Casimir inequalities for the spin-(½, 1, ½, 1) Heisenberg ladder with columnar dimerization

Each cell n ∈ ℤ has spins aₙ, bₙ, cₙ and dₙ of lengths ½, 1, ½ and 1 (ħ = 1), and

H = Σₙ [−2 (aₙ·cₙ + bₙ·dₙ) + 2 (cₙ·aₙ₊₁ + dₙ·bₙ₊₁) + aₙ·bₙ + cₙ·dₙ].

Bound the ground-state energy per cell, e, in exact rationals by adding angular momenta.

Bounds and percentage ranges are rounded outwards (lower ends down, upper ends up). The gap and percentages come from the printed bounds.

Averaged over n, let x = ⟨aₙ·cₙ⟩, y = ⟨bₙ·dₙ⟩, z = ⟨cₙ·aₙ₊₁⟩, u = ⟨dₙ·bₙ₊₁⟩ and v = ⟨aₙ·bₙ + cₙ·dₙ⟩/2, so that e = −2x − 2y + 2z + 2u + 2v. A block here is two groups of spins, with one coupling inside each and one between them. The pairs in a group of total length A add up to [A(A + 1) − Σs(s + 1)]/2, and groups of lengths A ≥ B have a scalar product in [−B(A + 1), AB]. A block's lowest level, averaged over its images under the lattice's symmetries, is a linear inequality on the means, and a linear program combines these.

Single bonds give x ≤ 1/4, y ≤ 1, z ≥ −3/4, u ≥ −2 and v ≥ −1, so e ≥ −1/2 − 2 − 3/2 − 4 − 2 = −10.

Blocks of three spins:
- b₂·(d₁ + a₂) ≥ −1×(3/2 + 1), so u + v ≥ −5/2 (the last optimum had −3).
Then e = −2x − 2y + 2z + 2(u + v) ≥ −1/2 − 2 − 3/2 − 5 = −9. An optimal point is x = 1/4, y = 1, z = −3/4, u = −2, v = −1/2. Such blocks of four, five or six gain nothing in x, y, z, u and v alone.

All two-group blocks of up to six among seven consecutive spins (ordered a₁, b₁, c₁, d₁, a₂, …), with 17 unknowns, stay at −9.

From above, take products of blocks in which two groups at full length are coupled to their least total spin. The projection theorem gives the moments, and a bond between blocks has their product. Periods of 1 and 2 cells were searched.
- Single spins, repeated every two cells: point a₁, c₁, b₂, d₂ up and b₁, d₁, a₂, c₂ down. Then x = 1/4, y = 1, z = −1/4, u = −1 and v = −1/2, so e ≤ −6.
- Pairs: nothing lower was found.
- Up to five spins: nothing lower was found.

Numerically, weighted clusters of 10 spins certify e ≥ −7.485 (0.4 s for the best cluster tried), and a matrix-product state of bond dimension 32 certifies e ≤ −7.323 (2 s). The gap between the rational bounds −9 and −6 is 3.00, about 41% of |e| ≈ 7.323. By the numerical bounds, the rational lower bound's own error is 50 to 56% of that gap.

The matrix-product state has x = 0.186, y = 0.815, z = −0.505, u = −1.567 and v = −0.589 (uncertified). Its excess over −9 is the sum of each inequality's slack times its multiplier:

inequality | slack | multiplier | product
x ≤ 1/4 | 0.064 | 2 | 0.128
y ≤ 1 | 0.185 | 2 | 0.370
z ≥ −3/4 | 0.245 | 2 | 0.490
u + v ≥ −5/2 | 0.344 | 2 | 0.688

These products, from the rounded means, add up to 1.676.

With coupling J on the v bonds, e = −2x − 2y + 2z + 2u + 2Jv. Other blocks then matter too:
- c₁·(d₁ + a₂) ≥ −½×(3/2 + 1), so z + v ≥ −5/4.

J | optimal x, y, z, u, v | e ≥
0 to 2 | 1/4, 1, −3/4, −2, −1/2 | −8 − J
2 to 8 | 1/4, 1, −1/4, −3/2, −1 | −6 − 2J